Local energies of the XXZ chain in a longitudinal field

Each site n ∈ ℤ has a spin ½, with Pauli matrices Xₙ, Yₙ, Zₙ, and

H = Σₙ [XₙXₙ₊₁ + YₙYₙ₊₁ + 1.5 ZₙZₙ₊₁ − 0.5 Zₙ].

Bound the ground-state energy per site, e, by Barta's inequality with Jastrow functions.

Bounds are rounded outwards (lower ones down, upper ones and ⟨H⟩ up), but a fraction's decimal after ≈ is rounded to the nearest. Gaps come from the printed bounds.

Turning sites 1, 3, … by π about z leaves no positive off-diagonal element. The ground state is then nonnegative, so for any ψ > 0, e is an average of the local energy Hψ/ψ per site over configurations, and at least its minimum.

For ψ = 1 the local energy is 1 on the repeated pattern ↑, 2 on ↓, −3.5 on ↑↓, −2 on ↑↑↓ and −5/3 on ↑↓↓, and a search of all patterns finds nothing lower than −3.5.

For ψ = Πₙ u^((1/2) ZₙZₙ₊₁), lowering Zₙ and raising Zₙ₊₁ multiplies ψ by u^(−Zₙ₋₁ + Zₙ₊₂) (with the values before the move).

pattern | local energy | at u = 2/3
↑ | 1 | 1.0000
↓ | 2 | 2.0000
↑↓ | −1.5 − 2u² | −2.3889
↑↑↓ | −2 | −2.0000
↑↑↓↓ | −u⁻² | −2.2500

Each piece of the local energy depends on at most four consecutive spins, so a configuration is a path through overlapping words, and the lowest is a cycle. The table shows a few, including the lowest from a search of them all, the pattern ↑↓, so e ≥ −43/18 ≈ −2.3889. In units of 1/18, the pieces that depend on a word's last spin and on none later add up to 18 on ↑↑↑↑, −18 on ↑↑↑↓, −72 on ↑↑↓↑, −45 on ↑↑↓↓, −18 on ↑↓↑↑, −34 on ↑↓↑↓, −36 on ↑↓↓↑, 36 on ↑↓↓↓, 18 on ↓↑↑↑, −18 on ↓↑↑↓, −52 on ↓↑↓↑, 0 on ↓↑↓↓, −63 on ↓↓↑↑, −54 on ↓↓↑↓, −36 on ↓↓↓↑, 36 on ↓↓↓↓. With V equal to −4 on ↑↑↑, −29 on ↑↑↓, 0 on ↑↓↑, −17 on ↑↓↓, −4 on ↓↑↑, −9 on ↓↑↓, −24 on ↓↓↑, −17 on ↓↓↓, adding V(word without its first spin) − V(word without its last) brings each to −43 or more.

For ψ = Πₙ u^((1/2) ZₙZₙ₊₁) v^((1/2) ZₙZₙ₊₂) w^((1/2) ZₙZₙ₊₃), lowering Zₙ and raising Zₙ₊₁ multiplies ψ by u^(−Zₙ₋₁ + Zₙ₊₂) v^(−Zₙ₋₂ + Zₙ₋₁ − Zₙ₊₂ + Zₙ₊₃) w^(−Zₙ₋₃ + Zₙ₋₂ − Zₙ₊₃ + Zₙ₊₄).

pattern | local energy | at u = 4/9, v = 7/9, w = 9/10
↑ | 1 | 1.0000
↓ | 2 | 2.0000
↑↓ | −1.5 − 2u²v⁻⁴w⁴ | −2.2083
↑↑↓ | −2/3 − (4/3)v²w⁻⁴ | −1.8960
↑↑↑↓↓↓ | 0.5 − (2/3)u⁻²w⁴ | −1.7143
↑↑↓↑↓↓ | −7/6 − (1/3)(u⁻²v⁴w⁻⁴ + u²w⁻⁴) | −2.2083

With words of eight spins, the search finds no cycle below the pattern ↑↓, so e ≥ −2.2083.

A matrix-product state of bond dimension 32 gives e ≤ −2.099. Each row below optimizes one factor for every product of z components of its type. The factors printed above were simplified, so a row of the same type can do better. A gap is the distance to −2.099 as a fraction of |e| ≈ 2.099.

products | factors | e ≥ | gap | some lowest patterns | ⟨H⟩ in ψ | time
one site | 1 | −3.5 | 67% | ↑↓ | −0.99999 | 0.01 s
pairs, distance ≤ 1 | 2 | −2.351 | 12% | ↑↓, ↑↑↓↓ | −1.779 | 0.01 s
pairs, distance ≤ 2 | 3 | −2.351 | 12% | ↑↓, ↑↑↓, ↑↑↓↓ | −1.453 | 0.01 s
pairs, distance ≤ 3 | 4 | −2.201 | 4.9% | ↑↓, ↑↑↑↓↓↓, ↑↑↓↑↓↓ | −1.983 | 0.02 s
pairs, distance ≤ 4 | 5 | −2.201 | 4.9% | ↑↓, ↑↑↑↓↓, ↑↑↑↓↓↓ | −1.962 | 0.02 s
pairs, distance ≤ 5 | 6 | −2.174 | 3.6% | ↑↓, ↑↑↑↑↓↓↓↓, ↑↑↓↑↓↑↓↓ | −2.001 | 0.07 s
pairs, distance ≤ 6 | 7 | −2.174 | 3.6% | ↑↓, ↑↑↑↑↓↓↓↓, ↑↑↓↑↓↑↓↓ | not computed | 0.2 s
degree ≤ 4, distance ≤ 4 | 15 | −2.201 | 4.9% | ↑↓, ↑↑↑↓, ↑↓↓↓ | −1.555 | 0.1 s
degree ≤ 4, distance ≤ 5 | 26 | −2.152 | 2.5% | ↑↓, ↑↑↓↓, ↑↑↑↑↓↓↓↓ | 1.970 | 0.8 s

So local energies and that state give −2.152 ≤ e ≤ −2.099. The lower bound comes from the optimized factors of the row “degree ≤ 4, distance ≤ 5”, by a separate certificate that is not printed. For comparison, locally translation-invariant density matrices on seven spins give e ≥ −2.152 (0.4 s).